Power iteration with two-sided bounds for Rydberg atoms with blockade on a wheel with six spokes

The bonds ⟨ij⟩ are 1–2, 1–6, 1–7, 2–3, 2–7, 3–4, 3–7, 4–5, 4–7, 5–6, 5–7, 6–7. Each atom is 0 or 1 (excited, at energy δ), and bonded atoms are never both excited. Each allowed flip has amplitude −g. Enclose the lowest eigenvalue E₀ for
  (a) g = 1; δ = 1
  (b) g = 1; δ = 0
  (c) g = 1; δ = −1
  (d) g = 1 on site 7 and 2 elsewhere; δ = 1

Bounds are rounded outwards (lower ones down, upper ones up). Percentages come from the rounded numbers as printed.

(a) No off-diagonal element is positive, so by Perron–Frobenius some ground state is nonnegative and has every symmetry. Up to the site permutations (1 2 3 4 5 6) and (1 3)(4 6), the amplitudes (with their weights) are ψ₁ on 0000000 (1), ψ₂ on 1000000 (6), ψ₃ on 0000001 (1), ψ₄ on 1010000 (6), ψ₅ on 1001000 (3), ψ₆ on 1010100 (2). The weight w counts the configurations that share an amplitude. H is symmetric for the squared norm Σ wψ², and ⟨H⟩ = Σ wψ(Hψ)/Σ wψ². On the amplitudes, H acts as
  (Hψ)₁ = −6ψ₂ − ψ₃
  (Hψ)₂ = −ψ₁ + ψ₂ − 2ψ₄ − ψ₅
  (Hψ)₃ = −ψ₁ + ψ₃
  (Hψ)₄ = −2ψ₂ + 2ψ₄ − ψ₆
  (Hψ)₅ = −2ψ₂ + 2ψ₅
  (Hψ)₆ = −3ψ₄ + 3ψ₆

For any positive ψ, E₀ lies between the least and the greatest ratio Hψ/ψ (Collatz–Wielandt), taken entry by entry. A well-chosen constant minus H amplifies the ground state, at least for the first few steps. Apply 2 − H repeatedly, removing common factors. Each row gives valid bounds, rounded outwards, with the first entry that sets each, and the best are kept:
ψ | Hψ | least ratio | greatest ratio
(1, 1, 1, 1, 1, 1) | (−7, −3, 0, −1, 0, 0) | −7.0000 (ψ₁) | 0.0000 (ψ₃)
(9, 5, 2, 3, 2, 2) | (−32, −12, −7, −6, −6, −3) | −3.5556 (ψ₁) | −1.5000 (ψ₆)
(50, 22, 11, 12, 10, 7) | (−143, −62, −39, −27, −24, −15) | −3.5455 (ψ₃) | −2.1428 (ψ₆)
(243, 106, 61, 51, 44, 29) | (−697, −283, −182, −139, −124, −66) | −2.9837 (ψ₃) | −2.2758 (ψ₆)
The last ψ has ⟨H⟩ = −423191/153282 ≤ −2.7608.

Hence −2.9837 ≤ E₀ ≤ −2.7608, a gap of 8.1% of the trial energy's depth below the best unsymmetrized configuration (at 0). Numerically (uncertified) E₀ ≈ −2.7640, so the lower bound has 99% of the slack.

(b) Now
  (Hψ)₁ = −6ψ₂ − ψ₃
  (Hψ)₂ = −ψ₁ − 2ψ₄ − ψ₅
  (Hψ)₃ = −ψ₁
  (Hψ)₄ = −2ψ₂ − ψ₆
  (Hψ)₅ = −2ψ₂
  (Hψ)₆ = −3ψ₄

Apply −H repeatedly:
ψ | Hψ | least ratio | greatest ratio
(1, 1, 1, 1, 1, 1) | (−7, −4, −1, −3, −2, −3) | −7.0000 (ψ₁) | −1.0000 (ψ₃)
(7, 4, 1, 3, 2, 3) | (−25, −15, −7, −11, −8, −9) | −7.0000 (ψ₃) | −3.0000 (ψ₆)
(25, 15, 7, 11, 8, 9) | (−97, −55, −25, −39, −30, −33) | −3.8800 (ψ₁) | −3.5454 (ψ₄)
(97, 55, 25, 39, 30, 33) | (−355, −205, −97, −143, −110, −117) | −3.8800 (ψ₃) | −3.5454 (ψ₆)
(355, 205, 97, 143, 110, 117) | (−1327, −751, −355, −527, −410, −429) | −3.7381 (ψ₁) | −3.6597 (ψ₃)
The last ψ has ⟨H⟩ = −2117102/573956 ≤ −3.6886.

Hence −3.7381 ≤ E₀ ≤ −3.6886, a gap of 1.3% of the trial energy's depth below the best unsymmetrized configuration (at 0). Numerically E₀ ≈ −3.6888, so the lower bound has over 99% of the slack.

(c) Now
  (Hψ)₁ = −6ψ₂ − ψ₃
  (Hψ)₂ = −ψ₁ − ψ₂ − 2ψ₄ − ψ₅
  (Hψ)₃ = −ψ₁ − ψ₃
  (Hψ)₄ = −2ψ₂ − 2ψ₄ − ψ₆
  (Hψ)₅ = −2ψ₂ − 2ψ₅
  (Hψ)₆ = −3ψ₄ − 3ψ₆

Apply −H repeatedly:
ψ | Hψ | least ratio | greatest ratio
(1, 1, 1, 1, 1, 1) | (−7, −5, −2, −5, −4, −6) | −7.0000 (ψ₁) | −2.0000 (ψ₃)
(7, 5, 2, 5, 4, 6) | (−32, −26, −9, −26, −18, −33) | −5.5000 (ψ₆) | −4.5000 (ψ₃)
(32, 26, 9, 26, 18, 33) | (−165, −128, −41, −137, −88, −177) | −5.3637 (ψ₆) | −4.5555 (ψ₃)
(165, 128, 41, 137, 88, 177) | (−809, −655, −206, −707, −432, −942) | −5.3221 (ψ₆) | −4.9030 (ψ₁)
(809, 655, 206, 707, 432, 942) | (−4136, −3310, −1015, −3666, −2174, −4947) | −5.2516 (ψ₆) | −4.9271 (ψ₃)
The last ψ has ⟨H⟩ = −44252238/8604761 ≤ −5.1427.

Hence −5.2516 ≤ E₀ ≤ −5.1427, a gap of 5.1% of the trial energy's depth below the best unsymmetrized configuration (at −3). Numerically E₀ ≈ −5.1464, so the lower bound has 97% of the slack.

(d) Now
  (Hψ)₁ = −12ψ₂ − ψ₃
  (Hψ)₂ = −2ψ₁ + ψ₂ − 4ψ₄ − 2ψ₅
  (Hψ)₃ = −ψ₁ + ψ₃
  (Hψ)₄ = −4ψ₂ + 2ψ₄ − 2ψ₆
  (Hψ)₅ = −4ψ₂ + 2ψ₅
  (Hψ)₆ = −6ψ₄ + 3ψ₆

Apply 4 − H repeatedly:
ψ | Hψ | least ratio | greatest ratio
(1, 1, 1, 1, 1, 1) | (−13, −7, 0, −4, −2, −3) | −13.0000 (ψ₁) | 0.0000 (ψ₃)
(17, 11, 4, 8, 6, 7) | (−136, −67, −13, −42, −32, −27) | −8.0000 (ψ₁) | −3.2500 (ψ₃)
(204, 111, 29, 74, 56, 55) | (−1361, −705, −175, −406, −332, −279) | −6.6716 (ψ₁) | −5.0727 (ψ₆)
The last ψ has ⟨H⟩ = −1018979/164697 = −761/123 ≤ −6.1869.

Hence −6.6716 ≤ E₀ ≤ −6.1869, a gap of 7.8% of the trial energy's depth below the best unsymmetrized configuration (at 0). Numerically E₀ ≈ −6.2257, so the lower bound has 92% of the slack.